Seven spin-½ electrons on Haldane's sphere at 2l = 18 with Coulomb repulsion in the n = 1 level, total spin 1/2

N = 7 spin-½ electrons share the 19 orbitals of one Landau level on a sphere, a finite shell with l = 9. That is the value 2l = 3 N − 3 of Laughlin's ν = 1/3 state. With n_m the number of pairs of angular momentum 2l − m (spin triplets for odd m, singlets otherwise), and Haldane's pseudopotentials V_m as coefficients,
H = 0.6933 n₀ + 0.4818 n₁ + 0.5406 n₂ + 0.3815 n₃ + 0.3234 n₄ + 0.2891 n₅ + 0.2658 n₆ + 0.2488 n₇ + 0.2358 n₈ + 0.2256 n₉ + 0.2176 n₁₀ + 0.2111 n₁₁ + 0.2058 n₁₂ + 0.2017 n₁₃ + 0.1984 n₁₄ + 0.1958 n₁₅ + 0.194 n₁₆ + 0.1928 n₁₇ + 0.1922 n₁₈.
These are the rounded values for 1/r (in units of e²/εℓ) in the n = 1 Landau level, with r the chord in magnetic lengths ℓ and radius √8. There is no neutralizing background. Bound the lowest energy E with total spin S = 1/2.

Bounds are rounded outwards (lower ones down, upper ones up), and the certificate's constant down. Gaps come from the printed numbers, and the shares of the excess are rounded to sum to 100%.

The 19 numbers n_m ≥ 0 sum to 21, of which S(S + 1)/2 + 3N(N − 2)/8 = 27/2 are triplets. Spread evenly over the pair states they give 7.163, the mean energy of all 1,767,456 states with S = S_z = 1/2. The best S = 1/2 vector in 109,138 occupation states (77 s) gives E ≤ 6.016. Gaps to the upper bound are given as shares of the 1.147 gained below that mean.

Minimizing ⟨H⟩ over mean n_m, under conditions that every state obeys, bounds E from below. The rank-k density multipole has the square G_k = 7 + 2 Σ R_k(m) n_m ≥ 0, where the 6j symbol in R_k(m) = 19(−1)^m{9 9 18−m; 9 9 k} makes it a polynomial in x = (18 − m)(19 − m)/180 − 1: R₁ = x, R₂ = (180 x² + x − 60)/119. The spin density gives G′_k = 21 + 2 (Σ_triplet − 3 Σ_singlet) R_k n_m ≥ 0.
With G₁ alone, the minimum 5.511 has n₅ = 3.96, n₆ = 7.5 and n₇ = 9.54, where R₁ ≈ 0.011, −0.133, −0.267 and G₁ = 0.
With G₁ and G₂ alone, the minimum 5.821 has n₁ ≈ 0.387, n₄ ≈ 3.07, n₅ ≈ 13.11 and n₁₈ ≈ 4.43, where R₂ ≈ 0.243, −0.461, −0.504, 1.000 and G₁ = G₂ = 0.
With G₁, …, G₃ alone, the minimum 5.844 has n₁ ≈ 1.38, n₅ ≈ 11.17, n₆ ≈ 4.38, n₁₅ ≈ 0.952 and n₁₈ ≈ 3.12, where R₃ ≈ −0.177, −0.031, 0.185, −0.628, −1.000 and G₁ = G₂ = G₃ = 0.
Each row gives the bound, and the multipole that its minimum violates most (relative to its constant term), both from unrounded n_m.
conditions | E ≥ | gap | worst multipole | time
G_k, k ≤ 1 | 5.511 | 44% | G₂ = −12 | 2 ms
G_k, k ≤ 2 | 5.821 | 17% | G₇ = −8.1 | 2 ms
G_k, k ≤ 3 | 5.844 | 15% | G₁₁ = −5.3 | 3 ms
G_k, k ≤ 4 | 5.844 | 15% | G₁₁ = −5.3 | 3 ms
G_k, k ≤ 5 | 5.844 | 15% | G₁₁ = −2.2 | 5 ms
G_k, k ≤ 6 | 5.844 | 15% | G₁₁ = −2.2 | 6 ms
G_k, k ≤ 8 | 5.844 | 15% | G₁₁ = −2.0 | 7 ms
G_k, k ≤ 10 | 5.844 | 15% | G₁₁ = −2.0 | 6 ms
G_k, k ≤ 12 | 5.844 | 15% | G′₂ = −1.4 | 7 ms
all G_k, G′_k | 5.844 | 15% | all ≥ 0 | 40 ms
Onsager's choice, subtracting the potential's own multipole expansion, gives 4.985 (gap 90%).

A rounded certificate for the full linear program subtracts
0.099 G₁ + 0.039 G₂ + 0.008 G₃
from H, leaving the constant −1.02200 and pair energies ≥ 0.32655. So E ≥ 21·0.32655 − 1.02200 ≥ 5.835. The best trial state's excess of 0.181 over that sits, by unrounded values, in G₂ (31%), G₃ (31%), n₃ (25%) and n₄ (5%), with the other 8% in smaller terms. The unrounded certificate, which isn't printed, proves the stronger 5.844.

For cubic O, O†O + OO† has no three-body part, so it constrains the n_m too. Its positivity for O = a†a†a† (T1: 49 blocks up to 6×6, 0.1 s) leaves the bound as it is. Adding O = a†a†a (T2: 55 blocks up to 19×19, 0.3 s) gives 5.909 (gap 9.3%). In all, 5.909 ≤ E ≤ 6.016, with the lower bound from the run with T2, whose own certificate isn't printed.

The mean n_m for m ≤ 9 at each optimum, and the structure factor from all the unrounded n_m (uncertified):
m | x | spread evenly | linear program | + T1, T2 | best trial
0 | 0.90 | 1.46 | 0 | 0.00 | 0.0009
1 | 0.70 | 2.76 | 1.35 | 1.52 | 1.99
2 | 0.51 | 1.30 | 0 | 0.00 | 0.02
3 | 0.33 | 2.45 | 0 | 0.22 | 2.12
4 | 0.17 | 1.14 | 0 | 3.87 | 2.16
5 | 0.01 | 2.13 | 11.77 | 5.72 | 2.84
6 | −0.13 | 0.99 | 3.70 | 1.58 | 2.12
7 | −0.27 | 1.82 | 0 | 2.04 | 1.70
8 | −0.39 | 0.83 | 0 | 1.12 | 1.52
9 | −0.50 | 1.50 | 0 | 0.78 | 1.52
G_k/7 for k = 1, …, 12, linear program: 0, 0, 0, 3.39, 0.07, 0.16, 0.09, 2.35, 1.51, 0.62, 0, 0.15.
+ T1, T2: 0.002, 0.06, 0.44, 2.32, 0.61, 0.44, 0.52, 1.01, 1.43, 1.23, 0.93, 0.77.
Best trial: 0.00, 0.20, 0.98, 1.18, 0.92, 0.68, 0.73, 0.84, 0.92, 0.92, 0.90, 0.93.

The same conditions, spin by spin:
S | E ≥ | E ≤
1/2 | 5.909 | 6.016
3/2 | 5.910 | 6.015
5/2 | 5.915 | 6.015
7/2 | 5.937 | 6.015
No spin is excluded for the ground state. A Zeeman term −B S_z forces S = 7/2 when B > 0.100.